A ground-state mean from energy bounds: a multi-spin Ising model in a transverse field on two triangles that share a side

Each site has a spin ½ with Pauli matrices X, Y, Z, and a string is a product of these. Enclose ⟨O⟩ in any ground state, for
  (a) H = 3Z₁Z₂Z₃ + 2Z₂Z₃Z₄ − X₁ − 2X₂ − 5X₃ − 5X₄
    O = −Z₁Z₂Z₃ − Z₂Z₃Z₄
  (b) H = −2Z₁Z₂Z₃ − 2Z₂Z₃Z₄ − X₁ − 2X₂ − 2X₃ − X₄
    O = X₃
  (c) H = 3Z₁Z₂Z₃ + 3Z₂Z₃Z₄ − 4X₁ − 2X₂ − 2X₃ − 4X₄
    O = X₁ + X₂ + X₃ + X₄

Bounds are rounded outwards (lower ones down, upper ones up). Percentages come from the rounded numbers as printed.

(a) For an upper bound, start from the state with X₁ = X₂ = X₃ = X₄ = 1. With c = cos θ and s = sin θ, U = exp(iθG/2) has U†PU = cP + i·sPG if P anticommutes with G. Apply U in turn for
  G = Z₁Z₂Y₃, c₁ = 12/13, s₁ = −5/13
  G = Z₂Z₃Y₄, c₂ = 40/41, s₂ = −9/41
Only products of the fixed strings have nonzero means in the starting state, so ⟨Z₁Z₂Z₃⟩ = s₁ = −5/13, ⟨Z₂Z₃Z₄⟩ = s₂ = −9/41, ⟨X₁⟩ = c₁ = 12/13, ⟨X₂⟩ = ⟨X₃⟩ = c₁c₂ = 480/533, ⟨X₄⟩ = c₂ = 40/41. This gives ⟨H⟩ = 3·(−5/13) + 2·(−9/41) − 12/13 − 2·(480/533) − 5·(480/533) − 5·(40/41) = −7301/533 ≤ −13.6979.

If K = H + λO has ⟨K⟩ ≥ L in every state, then in a ground state λ⟨O⟩ is at least L minus the trial energy.

For λ = 3/2, K = (3/2)Z₁Z₂Z₃ + (1/2)Z₂Z₃Z₄ − X₁ − 2X₂ − 5X₃ − 5X₄. On any set of mutually anticommuting strings P, Σ⟨P⟩² ≤ 1, because the operator Σ⟨P⟩P has the mean Σ⟨P⟩² and squares to that same number. These inequalities can be added with weights. The weighted sets
  1 × {Z₁Z₂Z₃, X₁}
  2 × {Z₁Z₂Z₃, X₂}
  5 × {Z₁Z₂Z₃, X₃}
  5 × {Z₂Z₃Z₄, X₄}
add up to 8⟨Z₁Z₂Z₃⟩² + 5⟨Z₂Z₃Z₄⟩² + ⟨X₁⟩² + 2⟨X₂⟩² + 5⟨X₃⟩² + 5⟨X₄⟩² ≤ 13. By Cauchy–Schwarz, with each squared coupling divided by its coefficient in that sum,
  ⟨K⟩² ≤ 13·((9/4)/8 + (1/4)/5 + 1 + 4/2 + 25/5 + 25/5) = 27729/160,
so ⟨O⟩ ≥ (−√(27729/160) + 13.6979)/(3/2) ≥ 0.355.

For λ = −3/2, K = (9/2)Z₁Z₂Z₃ + (7/2)Z₂Z₃Z₄ − X₁ − 2X₂ − 5X₃ − 5X₄. The weighted sets
  1 × {Z₁Z₂Z₃, X₁}
  2 × {Z₁Z₂Z₃, X₂}
  4 × {Z₁Z₂Z₃, X₃}
  1 × {Z₂Z₃Z₄, X₃}
  5 × {Z₂Z₃Z₄, X₄}
add up to 7⟨Z₁Z₂Z₃⟩² + 6⟨Z₂Z₃Z₄⟩² + ⟨X₁⟩² + 2⟨X₂⟩² + 5⟨X₃⟩² + 5⟨X₄⟩² ≤ 13. By Cauchy–Schwarz,
  ⟨K⟩² ≤ 13·((81/4)/7 + (49/4)/6 + 1 + 4/2 + 25/5 + 25/5) = 39169/168,
so ⟨O⟩ ≤ (√(39169/168) − 13.6979)/(3/2) ≤ 1.048.

Hence 0.355 ≤ ⟨O⟩ ≤ 1.048, which is 17% of [−2, 2]. Numerically (uncertified) ⟨O⟩ ≈ 0.547.

(b) For an upper bound, start from the state with X₁ = X₂ = X₃ = X₄ = 1. Apply U in turn for
  G = Z₂Z₃Y₄, c₁ = 12/13, s₁ = 5/13
  G = Y₁Z₂Z₃, c₂ = 12/13, s₂ = 5/13
Then ⟨Z₁Z₂Z₃⟩ = s₂ = 5/13, ⟨Z₂Z₃Z₄⟩ = s₁ = 5/13, ⟨X₁⟩ = c₂ = 12/13, ⟨X₂⟩ = ⟨X₃⟩ = c₁c₂ = 144/169, ⟨X₄⟩ = c₁ = 12/13. This gives ⟨H⟩ = −2·(5/13) − 2·(5/13) − 12/13 − 2·(144/169) − 2·(144/169) − 12/13 = −1148/169 ≤ −6.7928.

For λ = 2, K = −2Z₁Z₂Z₃ − 2Z₂Z₃Z₄ − X₁ − 2X₂ − X₄. The weighted sets
  1 × {Z₁Z₂Z₃, X₁}
  1 × {Z₁Z₂Z₃, X₂}
  1 × {Z₂Z₃Z₄, X₂}
  1 × {Z₂Z₃Z₄, X₄}
add up to 2⟨Z₁Z₂Z₃⟩² + 2⟨Z₂Z₃Z₄⟩² + ⟨X₁⟩² + 2⟨X₂⟩² + ⟨X₄⟩² ≤ 4. By Cauchy–Schwarz,
  ⟨K⟩² ≤ 4·(4/2 + 4/2 + 1 + 4/2 + 1) = 32,
so ⟨O⟩ ≥ (−√32 + 6.7928)/2 ≥ 0.567.

For λ = −4, K = −2Z₁Z₂Z₃ − 2Z₂Z₃Z₄ − X₁ − 2X₂ − 6X₃ − X₄. The weighted sets
  1 × {Z₁Z₂Z₃, X₁}
  2 × {Z₁Z₂Z₃, X₂}
  2 × {Z₁Z₂Z₃, X₃}
  4 × {Z₂Z₃Z₄, X₃}
  1 × {Z₂Z₃Z₄, X₄}
add up to 5⟨Z₁Z₂Z₃⟩² + 5⟨Z₂Z₃Z₄⟩² + ⟨X₁⟩² + 2⟨X₂⟩² + 6⟨X₃⟩² + ⟨X₄⟩² ≤ 10. By Cauchy–Schwarz,
  ⟨K⟩² ≤ 10·(4/5 + 4/5 + 1 + 4/2 + 36/6 + 1) = 116,
so ⟨O⟩ ≤ (√116 − 6.7928)/4 ≤ 0.995.

Hence 0.567 ≤ ⟨O⟩ ≤ 0.995, which is 21% of [−1, 1]. Numerically ⟨O⟩ ≈ 0.833.

(c) For an upper bound, start from the state with X₁ = X₂ = X₃ = X₄ = 1. Apply U in turn for
  G = Z₁Y₂Z₃, c₁ = 12/13, s₁ = −5/13
  G = Z₂Z₃Y₄, c₂ = 12/13, s₂ = −5/13
Then ⟨Z₁Z₂Z₃⟩ = s₁ = −5/13, ⟨Z₂Z₃Z₄⟩ = s₂ = −5/13, ⟨X₁⟩ = c₁ = 12/13, ⟨X₂⟩ = ⟨X₃⟩ = c₁c₂ = 144/169, ⟨X₄⟩ = c₂ = 12/13. This gives ⟨H⟩ = 3·(−5/13) + 3·(−5/13) − 4·(12/13) − 2·(144/169) − 2·(144/169) − 4·(12/13) = −2214/169 ≤ −13.1005.

For λ = 1, K = 3Z₁Z₂Z₃ + 3Z₂Z₃Z₄ − 3X₁ − X₂ − X₃ − 3X₄. The weighted sets
  3 × {Z₁Z₂Z₃, X₁}
  1 × {Z₁Z₂Z₃, X₂}
  1 × {Z₂Z₃Z₄, X₃}
  3 × {Z₂Z₃Z₄, X₄}
add up to 4⟨Z₁Z₂Z₃⟩² + 4⟨Z₂Z₃Z₄⟩² + 3⟨X₁⟩² + ⟨X₂⟩² + ⟨X₃⟩² + 3⟨X₄⟩² ≤ 8. By Cauchy–Schwarz,
  ⟨K⟩² ≤ 8·(9/4 + 9/4 + 9/3 + 1 + 1 + 9/3) = 100,
so ⟨O⟩ ≥ (−√100 + 13.1005) ≥ 3.100.

For λ = −4, K = 3Z₁Z₂Z₃ + 3Z₂Z₃Z₄ − 8X₁ − 6X₂ − 6X₃ − 8X₄. The weighted sets
  4 × {Z₁Z₂Z₃, X₁}
  3 × {Z₁Z₂Z₃, X₂}
  3 × {Z₂Z₃Z₄, X₃}
  4 × {Z₂Z₃Z₄, X₄}
add up to 7⟨Z₁Z₂Z₃⟩² + 7⟨Z₂Z₃Z₄⟩² + 4⟨X₁⟩² + 3⟨X₂⟩² + 3⟨X₃⟩² + 4⟨X₄⟩² ≤ 14. By Cauchy–Schwarz,
  ⟨K⟩² ≤ 14·(9/7 + 9/7 + 64/4 + 36/3 + 36/3 + 64/4) = 820,
so ⟨O⟩ ≤ (√820 − 13.1005)/4 ≤ 3.884.

Hence 3.100 ≤ ⟨O⟩ ≤ 3.884, which is 9.8% of [−4, 4]. Numerically ⟨O⟩ ≈ 3.595.